Choosing operators to bound an observable: two C–H σ bonds and one Li–C σ bond of methyllithium with its C–H5 bond stretched to 1.55 Å

Methyllithium (CH₃Li, SMILES [Li]C), with its C–H5 bond stretched from 1.09 to 1.55 Å. Bond lengths in Å: Li–C 1.92; C–H3 1.09. We keep 6 electrons in 6 localized RHF/cc-pVDZ orbitals, and freeze the other 6. Filled in the mean field: 1 = σ(C–H3), 2 = σ(Li–C), 3 = σ(C–H5). Empty: 4 = σ*(Li–C), 5 = σ*(C–H5), 6 = σ*(C–H3).

Let a_p and b_p remove an up and a down electron from orbital p, and E_pq = a_p†a_q + b_p†b_q. Then H = Σ h_pq E_pq + ½ Σ (pq|rs) (E_pq E_rs − δ_qr E_ps) is defined by these rounded integrals, with h_pq = h_qp and (pq|rs) = (qp|rs) = (rs|pq). Any others are set to zero. That can drop small repulsion integrals, apart from their mean field, which we add to h. With that and the rounding, this H is only a model of the active space. Energies are in millihartree.
h11 = −2739, h22 = −2398, h33 = −2273, h44 = −1340, h55 = −2068, h66 = −1904, h12 = −144, h13 = −95, h14 = 55, h15 = −51, h16 = −278, h23 = −117, h24 = 346, h25 = −14, h26 = −13, h34 = 51, h35 = −353, h36 = −19, h45 = 62, h46 = 65, h56 = −11
(11|11) = 681, (11|22) = 405, (11|33) = 344, (11|44) = 265, (11|55) = 404, (11|66) = 631, (22|22) = 557, (22|33) = 350, (22|44) = 323, (22|55) = 410, (22|66) = 422, (33|33) = 522, (33|44) = 244, (33|55) = 515, (33|66) = 351, (44|44) = 241, (44|55) = 268, (44|66) = 272, (55|55) = 564, (55|66) = 418, (66|66) = 640
(12|12) = 23, (13|13) = 14, (15|15) = 23, (16|16) = 151, (23|23) = 20, (24|24) = 55, (25|25) = 30, (26|26) = 27, (35|35) = 149, (36|36) = 13, (56|56) = 23
(11|12) = 13, (11|14) = −20, (11|24) = −73, (11|25) = −20, (11|26) = 29, (11|35) = 104, (11|36) = 24, (11|56) = 10, (22|12) = 28, (22|14) = −17, (22|16) = 90, (22|23) = 20, (22|24) = −92, (22|34) = −16, (22|35) = 105, (22|36) = −10, (22|56) = −21, (33|13) = 22, (33|15) = 26, (33|16) = 63, (33|23) = 22, (33|24) = −54, (33|25) = 28, (33|26) = −16, (33|34) = −19, (33|35) = −27, (33|46) = 10, (33|56) = 14, (44|12) = 11, (44|16) = 36, (44|24) = −26, (44|35) = 42, (55|13) = 18, (55|15) = 20, (55|16) = 93, (55|23) = 18, (55|24) = −80, (55|25) = 18, (55|26) = −14, (55|34) = −22, (55|35) = 15, (55|46) = 12, (66|14) = −17, (66|24) = −84, (66|25) = −13, (66|26) = 17, (66|35) = 112, (66|36) = 19, (66|46) = 11
(12|16) = 14, (12|26) = 17, (13|15) = 17, (13|16) = 10, (13|36) = 10, (13|56) = 13, (15|25) = 10, (15|36) = 12, (15|56) = 19, (16|24) = −34, (16|26) = −14, (16|35) = 40, (23|25) = 21, (24|35) = −36, (25|45) = −11, (26|46) = −11, (35|45) = −14, (36|56) = 15

E₀ is the lowest energy of this finite-basis H for 6 electrons with total spin 0. ⟨H⟩ is linear in the moments γ_pq = ⟨E_pq⟩ and Γ(pq|rs) = ⟨E_pq E_rs⟩ − δ_qr γ_ps, the spin-free one- and two-electron reduced density matrices (RDMs). As H is real, we can take the state to be real, with γ_pq = γ_qp and Γ(pq|rs) = Γ(rs|pq) = Γ(qp|sr). Minimizing ⟨H⟩ over all values of the moments that meet a chosen set of necessary conditions is a semidefinite program, and gives a lower bound (the variational 2-RDM method, or bootstrap).

Our operators are the excitations E_pq, the triplet excitations M_pq = √6 b_p†a_q, the singlet pairs S_pq = b_q a_p + b_p a_q, the triplet pairs T_pq = √6 a_q a_p, the hole pairs S† and T†, and c_p = √2 a_p and c†. The square roots only clear fractions. Averaging a state over all directions of its spin leaves γ and Γ unchanged, so we always do so, for trial states too. Then γ and Γ determine the averages of our operators' products. Normal ordering gives
⟨E_pq†E_rs⟩ = δ_pr γ_qs + Γ(qp|rs)
⟨M_pq†M_rs⟩ = 3δ_pr γ_qs − Γ(qp|rs) − 2Γ(qs|rp)
⟨S_pq†S_rs⟩ = Γ(pr|qs) + Γ(ps|qr)
⟨T_pq†T_rs⟩ = Γ(pr|qs) − Γ(ps|qr)
For holes, add 2δ_pq w_rs + 2δ_rs w_pq − δ_ps w_rq − δ_rq w_ps to each Γ(pq|rs), where w = δ − γ.

The N-representability conditions that we impose are:
- Sum rules, two for the number of electrons and one for the total spin: Σ γ_pp = 6, Σ_r Γ(pq|rr) = 5γ_pq and Σ_r Γ(pr|rq) = −γ_pq.
- Box bounds: 0 ≤ γ_pp ≤ 2, 0 ≤ Γ(pp|qq) ≤ 4, and any other γ is within ±1 and Γ within ±2.
- ⟨A†A⟩ ≥ 0 for each single operator A above.
- The square O†O has ⟨O†O⟩ ≥ 0 for every real combination O of the operators in a chosen basis, so that their moment matrix ⟨A†B⟩ is positive semidefinite. It has a block for each type of operator, and the constant 1 counts as type E. Complete blocks give the P (S, T), Q (S†, T†) and G (E, M) conditions.

This H is small enough to diagonalize, so we do that first. To make a trial state, we take the main kets of the exact lowest state, and optimize and round their amplitudes. This trial state, which we don't normalize, gives an upper bound. In its kets, pq creates the singlet pair a_p†b_q† + a_q†b_p†, and pp creates a_p†b_p†.
ψ = 200|11 22 33⟩ − 32|11 22 55⟩ − 17|22 33 66⟩ − 12|11 33 44⟩ + 6|11 24 35⟩ + 5|11 24 33⟩ − 4|11 33 55⟩ + 4|16 24 33⟩ − 3|11 22 34⟩ + 3|11 22 35⟩ − 3|11 33 66⟩ − 3|12 33 66⟩ + 3|13 22 56⟩ + 3|22 55 66⟩ + 2|11 22 45⟩ − 2|11 23 55⟩ + 2|11 44 55⟩ − 2|16 22 35⟩ − 2|22 33 55⟩ − |11 24 55⟩ − |11 35 44⟩ + |12 33 55⟩ − |13 22 55⟩ − |16 24 55⟩ + |22 33 46⟩ − |24 35 66⟩ + |33 44 66⟩
Its energy is U ≈ −8828.987, and its correlation energy, counted from its first ket, is 51. The orbitals hold 1.98, 1.98, 1.94, 0.01, 0.06 and 0.02 electrons, each rounded separately. By the gap we mean U minus the lower bound, and by a gain or loss a rise or fall of the lower bound. We also solve with complete blocks beforehand, and use that bound and E₀ to judge our progress and decide when to stop.

We want to bound X = γ24 in the lowest state with this number and spin. It is the density matrix's element between orbitals 2 and 4, and is 0.05 in ψ. That lowest state has ⟨H⟩ ≤ U, so we add that to the conditions, and find the least and the greatest X that they allow. We start from 36 operators, add 31 by a greedy search for the energy's bound, and drop 2 that add little to it. That gives this basis:
Complete blocks: S
Block E: E16, E24, E35, E42, E44, E53, E61
Block S†: all but S14†, S15†, S36†, S44†, S45†, S46† and S56†
Block T: all but T13 and T23
Block T†: all but T25†, T34†, T45†, T46† and T56†

We first find the interval that complete blocks allow, so that we can stop if ours gets nearly as narrow. At each step we look for single operators or groups of up to three that would rule out the solution at either end, and shortlist them by cheap estimates that use ψ. We try each candidate by solving for both ends again, and keep the one that narrows the interval most per operator. Those that we show or work through are picked afterwards: the winner, the best for each end and for the energy, and a sample that favours the better ones. We give each with the lowest eigenvalue that its block would have at each end's solution, and with what it would gain for the energy's own lower bound. The ends are rounded outwards, and their rises and falls follow from the rounded ends. Choices are made before rounding, and ties or very near ties are broken arbitrarily. Gains, losses and computed bounds follow from the rounded gaps, so a very small gain or loss shows as zero. Moments, matrix entries, weights and other diagnostics are each rounded from unrounded values, so they can disagree in the last digits, or show as zero when small. Numbers are computed in floating point unless they are called proved. Proved bounds are also rounded outwards, and the proof rounds U up. By the minimizer we mean the optimal moments, taken near their analytic centre if they aren't unique.

Step 1. Now −0.510 ≤ X ≤ 0.586, and the gap is 31.8. We try 22 candidates, and show 7.
The solution with the greatest X has γ24 = 0.59 (0.05 in ψ; coefficient 692 in ⟨H⟩, counting every term with this moment), γ22 = 1.85, γ44 = 0.26, Γ(24|24) = −0.15 and Γ(24|42) = 0.01. For O = E24 + 0.3 E42 − 0.6,
⟨O†O⟩ = [γ44 + Γ(24|42)] + 0.09[γ22 + Γ(24|42)] + 0.36 + 0.6Γ(24|24) − 1.56γ24 = 0.27 + 0.17 + 0.36 − 0.09 − 0.92 = −0.21, against 0.41 in ψ.
add | eigenvalue at the least X | at the greatest | rise of the least X | fall of the greatest | gain for the energy
1 | −0.20 | −0.24 | 0.094 | 0.121 | 0.2
E11 | −0.26 | −0.39 | 0.079 | 0.107 | 0.3
E22 | −0.20 | −0.27 | 0.072 | 0.122 | 0.3
E33 | −0.43 | −0.21 | 0.142 | 0.053 | 0.1
S14† | −0.26 | −0.19 | 0.027 | 0.022 | 3.0
S15† | −0.28 | −0.37 | 0.057 | 0.048 | 3.8
T46† | −0.28 | −0.30 | 0.041 | 0.032 | 0.0
We keep the constant.

Step 2. Now −0.416 ≤ X ≤ 0.465, and the gap is 31.6. We try 23 candidates, and show 8.
The solution with the least X has Γ(24|33) = −0.99 (0.09 in ψ; coefficient −108 in ⟨H⟩), γ22 = 1.87, γ33 = 1.81, γ44 = 0.18, Γ(24|24) = −0.07, Γ(24|42) = 0.04 and Γ(33|33) = 1.74. For O = E24 + 0.3 E33 + 0.2 E42,
⟨O†O⟩ = [γ44 + Γ(24|42)] + 0.09[γ33 + Γ(33|33)] + 0.04[γ22 + Γ(24|42)] + 0.72Γ(24|33) + 0.4Γ(24|24) = 0.220 + 0.320 + 0.076 − 0.713 − 0.028 = −0.125, against 0.47 in ψ.
add | at the least | at the greatest | rise | fall | energy
E13 | −0.11 | −0.14 | 0.006 | 0.005 | 0.5
E22, E33 | −0.28 | −0.17 | 0.062 | 0.037 | 3.5
E33 | −0.18 | −0.074 | 0.058 | 0.035 | 3.5
E54 | −0.13 | −0.033 | 0.028 | 0.005 | 1.4
M13, M35, M53 | −0.28 | −0.40 | 0.002 | 0.001 | 0.2
S15† | −0.33 | −0.33 | 0.045 | 0.019 | 4.2
S56† | −0.051 | −0.054 | 0.010 | 0.010 | 1.5
T25†, T34†, T45† | −0.45 | −0.28 | 0.067 | 0.045 | 4.1
We keep E33, which counts the electrons in σ(C–H5).

Step 3. Now −0.358 ≤ X ≤ 0.430, and the gap is 28.09. We try 23 candidates, and show 9.
The solution with the greatest X has Γ(13|16) = −0.108 (0.00 in ψ; coefficient 20 in ⟨H⟩), γ11 = 1.954, γ33 = 1.88, γ66 = 0.04, Γ(11|11) = 1.94, Γ(33|66) = 0.05 and Γ(36|63) = −0.03. For O = S11† + S36†,
⟨O†O⟩ = [4 − 4γ11 + 2Γ(11|11)] + [2 − γ33 − γ66 + Γ(33|66) + Γ(36|63)] + 4Γ(13|16) = 0.06 + 0.10 − 0.43 = −0.27, against 0.084 in ψ.
add | at the least | at the greatest | rise | fall | energy
E11 | −0.043 | −0.017 | 0.010 | 0.004 | 0.03
E13 | −0.085 | −0.14 | 0.005 | 0.005 | 0.49
E26 | −0.054 | −0.052 | 0.006 | 0.007 | 0.39
E31 | −0.089 | −0.076 | 0.009 | 0.005 | 1.14
S15† | −0.25 | −0.32 | 0.030 | 0.023 | 3.47
S36† | −0.21 | −0.19 | 0.012 | 0.008 | 1.34
S56† | −0.042 | −0.044 | 0.011 | 0.009 | 1.51
T23 | −0.13 | −0.21 | 0.011 | 0.016 | 0.18
T25†, T34†, T45† | −0.24 | −0.29 | 0.051 | 0.042 | 4.97
We keep S15†, which puts a singlet pair into σ(C–H3) and σ*(C–H5).

Step 4. Now −0.328 ≤ X ≤ 0.407, and the gap is 24.62. We try 24 candidates, and show 6.
The solution with the least X has Γ(25|53) = 0.022 (−0.004 in ψ; coefficient 0 in ⟨H⟩), Γ(35|35) = −0.348 (−0.31 in ψ; coefficient 149 in ⟨H⟩), γ33 = 1.91, γ55 = 0.082, Γ(25|35) = 0.049, Γ(25|52) = −0.058 and Γ(35|53) = 0.000. For O = E35 − 0.9 E25 + 0.2 E53,
⟨O†O⟩ = [γ55 + Γ(35|53)] + 0.81[γ55 + Γ(25|52)] + 0.04[γ33 + Γ(35|53)] − 1.8Γ(25|53) + 0.4Γ(35|35) − 0.36Γ(25|35) = 0.0820 + 0.0194 + 0.0764 − 0.0396 − 0.1392 − 0.0176 = −0.0186, against 0.017 in ψ.
add | at the least | at the greatest | rise | fall | energy
E25 | −0.033 | −0.032 | 0.006 | 0.006 | 0.72
S56† | −0.041 | −0.053 | 0.011 | 0.013 | 1.54
T25†, T34† | −0.19 | −0.22 | 0.042 | 0.034 | 4.84
T25†, T34†, T45† | −0.22 | −0.26 | 0.050 | 0.044 | 5.05
T34† | −0.17 | −0.13 | 0.016 | 0.013 | 1.65
T45† | −0.051 | −0.062 | 0.006 | 0.003 | 0.11
We keep T25† and T34†.

Step 5. Now −0.286 ≤ X ≤ 0.373, and the gap is 19.78. We try 26 candidates, and show 9.
The solution with the greatest X has γ14 = −0.058 (0.00 in ψ; coefficient 110 in ⟨H⟩), Γ(14|41) = −0.11 (−0.01 in ψ; coefficient 0 in ⟨H⟩), γ44 = 0.11 (0.01 in ψ), γ11 = 1.960, Γ(11|11) = 1.95, Γ(11|14) = 0.007 and Γ(11|44) = 0.20. For O = S14† − 0.8 S11†,
⟨O†O⟩ = [2 − γ11 − γ44 + Γ(11|44) + Γ(14|41)] + 0.64[4 − 4γ11 + 2Γ(11|11)] − 1.6[2Γ(11|14) − 2γ14] = 0.020 + 0.038 − 0.208 = −0.150, against 0.037 in ψ.
add | at the least | at the greatest | rise | fall | energy
E25 | −0.017 | −0.019 | 0.002 | 0.003 | 0.17
E36 | −0.024 | −0.028 | 0.005 | 0.005 | 0.34
M13, M14, M24 | −0.083 | −0.19 | 0.003 | 0.004 | 0.05
S14† | −0.17 | −0.19 | 0.011 | 0.015 | 1.31
S44† | −0.076 | −0.080 | 0.011 | 0.005 | 1.67
S45† | −0.045 | −0.079 | 0.009 | 0.010 | 0.32
S46† | −0.034 | −0.022 | 0.007 | 0.001 | 0.10
S56† | −0.040 | −0.047 | 0.011 | 0.013 | 1.20
T23 | −0.090 | −0.13 | 0.009 | 0.010 | 0.16
We keep S14†, which puts a singlet pair into σ(C–H3) and σ*(Li–C).

Step 6. Now −0.275 ≤ X ≤ 0.358, and the gap is 18.47. We try 22 candidates, and show 8.
The solution with the greatest X has Γ(15|36) = −0.24 (−0.01 in ψ; coefficient 24 in ⟨H⟩) and Γ(11|33) = 3.79 (3.85 in ψ). For A = S13† and B = S56†,
⟨A†A⟩ = 2 − γ11 − γ33 + Γ(11|33) + Γ(13|31) = 0.023
⟨A†B⟩ = Γ(15|36) + Γ(16|35) = −0.294, ⟨B†B⟩ = 2 − γ55 − γ66 + Γ(55|66) + Γ(56|65) = 1.93
So O = A + 0.2B has ⟨O†O⟩ = −0.017, against 0.049 in ψ.
add | at the least | at the greatest | rise | fall | energy
E14 | −0.016 | −0.030 | 0.000 | 0.001 | 0.10
E31 | −0.089 | −0.085 | 0.009 | 0.007 | 1.26
E36 | −0.021 | −0.026 | 0.004 | 0.004 | 0.26
M16, M31 | −0.21 | −0.21 | 0.003 | 0.003 | 0.70
S36† | −0.21 | −0.20 | 0.011 | 0.009 | 1.44
S56† | −0.040 | −0.042 | 0.010 | 0.011 | 1.00
T23 | −0.092 | −0.12 | 0.010 | 0.008 | 0.12
T56† | −0.011 | −0.021 | 0.002 | 0.003 | 0.16
We keep S56†, which puts a singlet pair into σ*(C–H5) and σ*(C–H3).

Step 7. Now −0.265 ≤ X ≤ 0.347, and the gap is 17.47. We try 22 candidates, and show 9.
The solution with the least X has Γ(13|16) = −0.131 (0.00 in ψ; coefficient 20 in ⟨H⟩), γ11 = 1.964, γ33 = 1.93, γ66 = 0.03, Γ(11|11) = 1.96, Γ(33|66) = 0.04 and Γ(36|63) = −0.02. For O = S11† + S36†,
⟨O†O⟩ = [4 − 4γ11 + 2Γ(11|11)] + [2 − γ33 − γ66 + Γ(33|66) + Γ(36|63)] + 4Γ(13|16) = 0.06 + 0.06 − 0.52 = −0.40, against 0.084 in ψ.
add | at the least | at the greatest | rise | fall | energy
E23, E26 | −0.036 | −0.035 | 0.008 | 0.006 | 0.54
E55 | −0.0055 | −0.0035 | 0.006 | 0.004 | 0.66
M22, M44 | −0.016 | −0.034 | 0.001 | 0.003 | 0.24
S36† | −0.23 | −0.21 | 0.013 | 0.011 | 1.56
S44† | −0.045 | −0.028 | 0.006 | 0.003 | 1.47
S46† | −0.030 | −0.025 | 0.007 | 0.002 | 0.09
T23 | −0.091 | −0.11 | 0.009 | 0.008 | 0.18
T45† | −0.091 | −0.090 | 0.010 | 0.007 | 0.19
T46† | −0.062 | −0.063 | 0.005 | 0.003 | 0.10
We keep S36†, which puts a singlet pair into σ(C–H5) and σ*(C–H3).

Step 8. Now −0.252 ≤ X ≤ 0.336, and the gap is 15.91. We try 24 candidates, and show 9.
The solution with the least X has γ24 = −0.25 (0.05 in ψ; coefficient 692 in ⟨H⟩). For A = S25†, B = S35† and C = S45†,
⟨A†A⟩ = 2 − γ22 − γ55 + Γ(22|55) + Γ(25|52) = 0.026
⟨A†B⟩ = −γ23 + Γ(23|55) + Γ(25|53) = −0.010, ⟨B†B⟩ = 2 − γ33 − γ55 + Γ(33|55) + Γ(35|53) = 0.010
⟨A†C⟩ = −γ24 + Γ(24|55) + Γ(25|54) = 0.249, ⟨B†C⟩ = −γ34 + Γ(34|55) + Γ(35|54) = 0.06, ⟨C†C⟩ = 2 − γ44 − γ55 + Γ(44|55) + Γ(45|54) = 1.88
So O = A + 0.7B − 0.2C has ⟨O†O⟩ = −0.024, against 0.10 in ψ.
add | at the least | at the greatest | rise | fall | energy
E15, E22 | −0.025 | −0.013 | 0.003 | 0.001 | 0.18
E34 | −0.011 | −0.013 | 0.001 | 0.000 | 0.09
E46 | −0.011 | −0.015 | 0.001 | 0.001 | 0.09
M16, M53, M61 | −0.023 | −0.035 | 0.003 | 0.007 | 0.47
S44† | −0.045 | −0.030 | 0.007 | 0.003 | 1.55
S45† | −0.034 | −0.043 | 0.009 | 0.007 | 0.17
S46† | −0.026 | −0.016 | 0.006 | 0.001 | 0.06
T23 | −0.078 | −0.11 | 0.008 | 0.008 | 0.12
T45† | −0.081 | −0.086 | 0.009 | 0.006 | 0.13
We keep S45†, which puts a singlet pair into σ*(Li–C) and σ*(C–H5).

Step 9. Now −0.243 ≤ X ≤ 0.329, and the gap is 15.74. We try 23 candidates, and show 7.
The solution with the least X has γ24 = −0.24 (0.05 in ψ; coefficient 692 in ⟨H⟩). For A = S22†, B = S24† and C = S44†,
⟨A†A⟩ = 4 − 4γ22 + 2Γ(22|22) = 0.026
⟨A†B⟩ = −2γ24 + 2Γ(22|24) = −0.004, ⟨B†B⟩ = 2 − γ22 − γ44 + Γ(22|44) + Γ(24|42) = 0.09
⟨A†C⟩ = 2Γ(24|24) = −0.33, ⟨B†C⟩ = −2γ24 + 2Γ(24|44) = 0.51, ⟨C†C⟩ = 4 − 4γ44 + 2Γ(44|44) = 3.82
So O = A − 0.7B + 0.2C has ⟨O†O⟩ = −0.046, against 0.11 in ψ.
add | at the least | at the greatest | rise | fall | energy
E22 | −0.0076 | −0.0018 | 0.003 | 0.000 | 0.10
E23, E26, E41 | −0.036 | −0.033 | 0.007 | 0.006 | 0.48
E46 | −0.011 | −0.016 | 0.002 | 0.001 | 0.11
M22, M44 | −0.020 | −0.026 | 0.002 | 0.001 | 0.26
S44† | −0.054 | −0.041 | 0.012 | 0.006 | 1.67
T23 | −0.050 | −0.10 | 0.006 | 0.006 | 0.08
T46† | −0.044 | −0.058 | 0.003 | 0.002 | 0.10
We keep S44†, which puts a singlet pair into σ*(Li–C).

Step 10. Now −0.231 ≤ X ≤ 0.323, and the gap is 14.07. We try 23 candidates, and show 8.
The solution with the least X has Γ(24|33) = −0.46 (0.09 in ψ; coefficient −108 in ⟨H⟩) and Γ(23|34) = 0.23 (−0.05 in ψ; coefficient 0 in ⟨H⟩). For A = T34, B = T24 and C = T23,
⟨A†A⟩ = Γ(33|44) − Γ(34|43) = 0.071
⟨A†B⟩ = Γ(23|44) − Γ(24|43) = 0.015, ⟨B†B⟩ = Γ(22|44) − Γ(24|42) = 0.01
⟨A†C⟩ = Γ(23|34) − Γ(24|33) = 0.69, ⟨B†C⟩ = Γ(22|34) − Γ(23|42) = −0.15, ⟨C†C⟩ = Γ(22|33) − Γ(23|32) = 5.70
So O = A − 0.7B − 0.1C has ⟨O†O⟩ = −0.047, against 0.11 in ψ.
add | at the least | at the greatest | rise | fall | energy
E13 | −0.0077 | −0.010 | 0.001 | 0.001 | 0.09
E26 | −0.020 | −0.015 | 0.003 | 0.001 | 0.19
E55 | −0.0046 | −0.0045 | 0.005 | 0.003 | 0.37
M16, M53, M61 | −0.019 | −0.036 | 0.002 | 0.007 | 0.47
M24, M55, M66 | −0.043 | −0.054 | 0.007 | 0.008 | 1.01
M33, M55, M66 | −0.043 | −0.040 | 0.006 | 0.006 | 0.96
M55, M66 | −0.039 | −0.040 | 0.006 | 0.006 | 0.96
T23 | −0.063 | −0.11 | 0.009 | 0.007 | 0.13
We keep T23, which takes a triplet pair from σ(Li–C) and σ(C–H5).

Step 11. Now −0.222 ≤ X ≤ 0.316, and the gap is 13.94. We try 26 candidates, and show 8.
The solution with the greatest X has Γ(24|36) = −0.19 (0.00 in ψ; coefficient 0 in ⟨H⟩). For A = E36, B = E35, C = E42 and D = E53,
⟨A†A⟩ = γ66 + Γ(36|63) = 0.005
⟨A†B⟩ = γ56 + Γ(35|63) = 0.007, ⟨B†B⟩ = γ55 + Γ(35|53) = 0.079
⟨A†C⟩ = Γ(24|36) = −0.19, ⟨B†C⟩ = Γ(24|35) = 0.16, ⟨C†C⟩ = γ22 + Γ(24|42) = 1.99
⟨A†D⟩ = Γ(35|36) = 0.02, ⟨B†D⟩ = Γ(35|35) = −0.33, ⟨C†D⟩ = Γ(24|53) = −0.02, ⟨D†D⟩ = γ33 + Γ(35|53) = 1.92
So O = A − 0.6B + 0.1C − 0.1D has ⟨O†O⟩ = −0.036, against 0.011 in ψ.
add | at the least | at the greatest | rise | fall | energy
E14 | −0.0067 | −0.021 | 0.001 | 0.001 | 0.10
E36 | −0.014 | −0.040 | 0.005 | 0.007 | 0.51
E55 | −0.0061 | −0.0043 | 0.004 | 0.002 | 0.33
E62 | −0.0056 | −0.0037 | 0.004 | 0.003 | 0.33
E63 | −0.00060 | −0.016 | 0.001 | 0.004 | 0.15
E64 | −0.0059 | −0.0020 | 0.003 | 0.002 | 0.02
M24, M55, M66 | −0.042 | −0.039 | 0.007 | 0.005 | 1.04
S46† | −0.032 | −0.023 | 0.007 | 0.002 | 0.12
We keep E36, which moves an electron from σ*(C–H3) to σ(C–H5).

Step 12. Now −0.217 ≤ X ≤ 0.309, and the gap is 13.43. We try 25 candidates, and show 10.
The solution with the greatest X has Γ(24|42) = 0.07 (0.01 in ψ; coefficient 55 in ⟨H⟩) and γ22 = 1.92 (1.98 in ψ). For A = M22, B = M44 and C = M66,
⟨A†A⟩ = 3γ22 − 3Γ(22|22) = 0.18
⟨A†B⟩ = −Γ(22|44) − 2Γ(24|42) = −0.215, ⟨B†B⟩ = 3γ44 − 3Γ(44|44) = 0.20
⟨A†C⟩ = −Γ(22|66) − 2Γ(26|62) = 0.028, ⟨B†C⟩ = −Γ(44|66) − 2Γ(46|64) = 0.002, ⟨C†C⟩ = 3γ66 − 3Γ(66|66) = 0
So O = A + 0.9B − 0.8C has ⟨O†O⟩ = −0.093, against 0.011 in ψ.
add | at the least | at the greatest | rise | fall | energy
E14 | −0.0058 | −0.024 | 0.000 | 0.001 | 0.05
E23, E26, E62 | −0.030 | −0.031 | 0.011 | 0.008 | 0.73
E25 | −0.0015 | −0.018 | 0.000 | 0.001 | 0.02
E51 | −0.0091 | −0.016 | 0.002 | 0.003 | 0.26
E55 | −0.0046 | −0.0052 | 0.005 | 0.003 | 0.37
E62 | −0.0056 | −0.0062 | 0.004 | 0.004 | 0.33
M16, M53, M61 | −0.017 | −0.029 | 0.002 | 0.005 | 0.38
M22, M44, M66 | −0.022 | −0.039 | 0.003 | 0.004 | 0.60
M55, M66 | −0.024 | −0.023 | 0.003 | 0.003 | 0.80
S46† | −0.030 | −0.023 | 0.005 | 0.003 | 0.12
We keep E55, which counts the electrons in σ*(C–H5).

Step 13. Now −0.212 ≤ X ≤ 0.306, and the gap is 13.06. We try 25 candidates, and show 8.
The solution with the greatest X has Γ(26|63) = 0.014 (0.000 in ψ; coefficient 0 in ⟨H⟩), Γ(26|62) = −0.030 (−0.017 in ψ; coefficient 27 in ⟨H⟩), γ66 = 0.030 and Γ(36|63) = −0.024. For O = E26 − 0.8 E36,
⟨O†O⟩ = [γ66 + Γ(26|62)] + 0.64[γ66 + Γ(36|63)] − 1.6Γ(26|63) = 0.0000 + 0.0038 − 0.0224 = −0.0186, against 0.0022 in ψ.
add | at the least | at the greatest | rise | fall | energy
E15 | −0.0093 | −0.0086 | 0.002 | 0.002 | 0.05
E26 | −0.019 | −0.018 | 0.004 | 0.006 | 0.38
E51 | −0.014 | −0.022 | 0.003 | 0.004 | 0.40
E62 | −0.0073 | −0.0026 | 0.004 | 0.003 | 0.32
M16, M53, M61 | −0.018 | −0.030 | 0.002 | 0.005 | 0.36
M22, M44 | −0.0083 | −0.026 | 0.001 | 0.002 | 0.28
M22, M44, M66 | −0.018 | −0.036 | 0.003 | 0.004 | 0.55
S46† | −0.024 | −0.024 | 0.004 | 0.002 | 0.11
We keep E26, which moves an electron from σ*(C–H3) to σ(Li–C).

Step 14. Now −0.208 ≤ X ≤ 0.300, and the gap is 12.68. We try 26 candidates, and show 11.
The solution with the least X has Γ(36|65) = 0.020 (0.000 in ψ; coefficient 30 in ⟨H⟩), γ66 = 0.029, Γ(36|63) = −0.024 and Γ(56|65) = −0.003. For O = E36 − 0.6 E56,
⟨O†O⟩ = [γ66 + Γ(36|63)] + 0.36[γ66 + Γ(56|65)] − 1.2Γ(36|65) = 0.0050 + 0.0094 − 0.0240 = −0.0096, against 0.0078 in ψ.
add | at the least | at the greatest | rise | fall | energy
E15, E51, E63 | −0.028 | −0.033 | 0.005 | 0.005 | 0.63
E22 | −0.0063 | −0.0062 | 0.003 | 0.003 | 0.45
E25 | −0.0046 | −0.016 | 0.000 | 0.001 | 0.15
E34 | −0.0059 | −0.016 | 0.000 | 0.001 | 0.19
E51 | −0.018 | −0.021 | 0.002 | 0.003 | 0.39
E56 | −0.010 | −0.0074 | 0.001 | 0.001 | 0.23
E62 | −0.0070 | −0.0040 | 0.005 | 0.004 | 0.42
E66 | −0.0086 | −0.011 | 0.003 | 0.003 | 0.36
M11, M55, M66 | −0.034 | −0.024 | 0.004 | 0.003 | 0.71
M55, M66 | −0.030 | −0.024 | 0.003 | 0.003 | 0.66
T46† | −0.020 | −0.017 | 0.002 | 0.002 | 0.03
We keep E62, which moves an electron from σ(Li–C) to σ*(C–H3).

Step 15. Now −0.203 ≤ X ≤ 0.296, and the gap is 12.26. We try 24 candidates, and show 9.
The solution with the greatest X has Γ(24|42) = 0.06 (0.01 in ψ; coefficient 55 in ⟨H⟩) and γ22 = 1.93 (1.98 in ψ). For A = M22, B = M44 and C = M55,
⟨A†A⟩ = 3γ22 − 3Γ(22|22) = 0.163
⟨A†B⟩ = −Γ(22|44) − 2Γ(24|42) = −0.200, ⟨B†B⟩ = 3γ44 − 3Γ(44|44) = 0.181
⟨A†C⟩ = −Γ(22|55) − 2Γ(25|52) = 0.02, ⟨B†C⟩ = −Γ(44|55) − 2Γ(45|54) = −0.01, ⟨C†C⟩ = 3γ55 − 3Γ(55|55) = 0.02
So O = A + 0.9B − 0.3C has ⟨O†O⟩ = −0.055, against 0.0058 in ψ.
add | at the least | at the greatest | rise | fall | energy
E11, E34, E66 | −0.017 | −0.021 | 0.009 | 0.010 | 0.99
E21 | −0.0049 | −0.0082 | 0.001 | 0.001 | 0.07
E22 | −0.0060 | −0.0064 | 0.004 | 0.005 | 0.48
E23 | −0.0089 | −0.0040 | 0.001 | 0.000 | 0.12
E25 | −0.0048 | −0.018 | 0.000 | 0.001 | 0.17
E64 | −0.0024 | −0.0069 | 0.001 | 0.001 | 0.03
M16, M53, M61 | −0.023 | −0.034 | 0.004 | 0.007 | 0.60
M22, M44, M55 | −0.014 | −0.030 | 0.001 | 0.002 | 0.33
M55, M66 | −0.027 | −0.022 | 0.002 | 0.002 | 0.57
We keep E22, which counts the electrons in σ(Li–C).

Step 16. Now −0.199 ≤ X ≤ 0.291, and the gap is 11.78. We try 22 candidates, and show 7.
The solution with the least X has Γ(15|36) = −0.18 (−0.01 in ψ; coefficient 24 in ⟨H⟩). For A = E36, B = E26 and C = E51,
⟨A†A⟩ = γ66 + Γ(36|63) = 0.011
⟨A†B⟩ = Γ(26|63) = 0.000, ⟨B†B⟩ = γ66 + Γ(26|62) = 0.007
⟨A†C⟩ = Γ(15|36) = −0.178, ⟨B†C⟩ = Γ(15|26) = −0.08, ⟨C†C⟩ = γ11 + Γ(15|51) = 1.91
So O = A + 0.5B + 0.1C has ⟨O†O⟩ = −0.012, against 0.019 in ψ.
add | at the least | at the greatest | rise | fall | energy
E11 | −0.0072 | −0.0078 | 0.002 | 0.002 | 0.21
E15, E63 | −0.023 | −0.024 | 0.003 | 0.002 | 0.29
E23 | −0.013 | −0.0053 | 0.001 | 0.000 | 0.11
E25 | −0.0083 | −0.020 | 0.001 | 0.003 | 0.27
E51 | −0.017 | −0.019 | 0.003 | 0.004 | 0.36
S46† | −0.016 | −0.018 | 0.002 | 0.002 | 0.12
T13 | −0.0020 | −0.010 | 0.000 | 0.001 | 0.04
We keep E51, which moves an electron from σ(C–H3) to σ*(C–H5).

Step 17. Now −0.196 ≤ X ≤ 0.287, and the gap is 11.42. We try 24 candidates, and show 10.
The solution with the least X has Γ(11|24) = −0.39 (0.09 in ψ; coefficient −146 in ⟨H⟩). For A = M55, B = M11 and C = M24,
⟨A†A⟩ = 3γ55 − 3Γ(55|55) = 0
⟨A†B⟩ = −Γ(11|55) − 2Γ(15|51) = 0.020, ⟨B†B⟩ = 3γ11 − 3Γ(11|11) = 0.01
⟨A†C⟩ = −Γ(24|55) − 2Γ(25|54) = −0.021, ⟨B†C⟩ = −Γ(11|24) − 2Γ(12|41) = 0.011, ⟨C†C⟩ = 3γ44 − 2Γ(22|44) − Γ(24|42) = 0.03
So O = A − 0.7B + 0.5C has ⟨O†O⟩ = −0.044, against 0.027 in ψ.
add | at the least | at the greatest | rise | fall | energy
E12 | −0.0060 | −0.0083 | 0.001 | 0.001 | 0.05
E21 | −0.0017 | −0.0078 | 0.001 | 0.000 | 0.04
E23, E32, E43 | −0.020 | −0.0065 | 0.004 | 0.002 | 0.16
E25 | −0.0051 | −0.017 | 0.001 | 0.002 | 0.22
E34 | −0.0066 | −0.012 | 0.003 | 0.001 | 0.17
E66 | −0.0059 | −0.0059 | 0.002 | 0.002 | 0.14
M11, M24, M55 | −0.025 | −0.018 | 0.003 | 0.001 | 0.26
S46† | −0.014 | −0.016 | 0.003 | 0.002 | 0.10
T13 | −0.0014 | −0.0071 | 0.000 | 0.001 | 0.01
T46† | −0.016 | −0.014 | 0.002 | 0.001 | 0.02
We keep S46†, which puts a singlet pair into σ*(Li–C) and σ*(C–H3).

Step 18. Now −0.193 ≤ X ≤ 0.285, and the gap is 11.32. We try 24 candidates, and show 6.
The solution with the greatest X has Γ(25|62) = −0.018 (0.000 in ψ; coefficient 0 in ⟨H⟩), γ55 = 0.072, γ56 = 0.000, γ66 = 0.027, Γ(25|52) = −0.062 and Γ(26|62) = −0.021. For O = E26 + 0.9 E25,
⟨O†O⟩ = [γ66 + Γ(26|62)] + 0.81[γ55 + Γ(25|52)] + 1.8[γ56 + Γ(25|62)] = 0.0060 + 0.0081 − 0.0324 = −0.0183, against 0.0044 in ψ.
add | at the least | at the greatest | rise | fall | energy
E15, E25, E52 | −0.019 | −0.028 | 0.005 | 0.009 | 0.83
E25 | −0.0065 | −0.019 | 0.001 | 0.003 | 0.26
E41 | −0.0090 | −0.00032 | 0.002 | 0.000 | 0.06
E64 | −0.0032 | −0.0040 | 0.000 | 0.000 | 0.04
M22, M44 | −0.0070 | −0.021 | 0.000 | 0.001 | 0.20
M22, M44, M66 | −0.018 | −0.034 | 0.001 | 0.003 | 0.37
We keep E15, E25 and E52.

Step 19. Now −0.188 ≤ X ≤ 0.276, and the gap is 10.49. We try 25 candidates, and show 9.
The solution with the least X has Γ(14|41) = −0.034 (−0.013 in ψ; coefficient 0 in ⟨H⟩) and Γ(14|26) = −0.13 (−0.04 in ψ; coefficient 0 in ⟨H⟩). For A = E14, B = E26 and C = E62,
⟨A†A⟩ = γ44 + Γ(14|41) = 0.003
⟨A†B⟩ = Γ(14|62) = 0.000, ⟨B†B⟩ = γ66 + Γ(26|62) = 0.009
⟨A†C⟩ = Γ(14|26) = −0.128, ⟨B†C⟩ = Γ(26|26) = −0.08, ⟨C†C⟩ = γ22 + Γ(26|62) = 1.94
So O = A + 0.4B + 0.1C has ⟨O†O⟩ = −0.0082, against 0.011 in ψ.
add | at the least | at the greatest | rise | fall | energy
E11 | −0.0045 | −0.0056 | 0.002 | 0.003 | 0.15
E14 | −0.014 | −0.017 | 0.002 | 0.002 | 0.22
E23 | −0.014 | −0.012 | 0.003 | 0.001 | 0.20
E34 | −0.016 | −0.0088 | 0.005 | 0.003 | 0.28
E43 | −0.012 | −0.00083 | 0.002 | 0.000 | 0.02
E54 | −0.0019 | −0.010 | 0.000 | 0.001 | 0.05
E63 | −0.0060 | −0.0090 | 0.002 | 0.003 | 0.24
E64 | −0.0026 | −0.010 | 0.001 | 0.001 | 0.07
M16, M53, M61 | −0.019 | −0.028 | 0.004 | 0.007 | 0.53
We keep E34, which moves an electron from σ*(Li–C) to σ(C–H5).

We have added 22 operators. We stop here to keep the program small. A greedy search for the energy's bound, in which we allow larger groups, would have added the constant, E11, E14, E15, E22, E25, E26, E33, E34, E36, E51, E52, E55, E62, E63, S14†, S15†, S36†, S44†, S56†, T25† and T34† instead.
basis | least X | greatest X | energy's gap
chosen for X | −0.19 | 0.28 | 10.21
chosen for the energy | −0.20 | 0.28 | 10.00
complete | −0.11 | 0.21 | 5.17

For a proof, we bound H + fX from below with our basis, where 1/|f| is about the multiplier of the energy condition at each end. The certificates, rounded to rational numbers and verified in exact arithmetic, prove that in every state with this number and spin:
⟨H⟩ + 89X ≥ −8845.3, so ⟨H⟩ ≤ −8828.9 gives X ≥ −0.19.
⟨H⟩ − 97X ≥ −8855.5, so ⟨H⟩ ≤ −8828.9 gives X ≤ 0.28.
So we have proved −0.19 ≤ X ≤ 0.28 in the lowest state of this H with this number and spin. The exact state from our earlier diagonalization has X ≈ 0.05.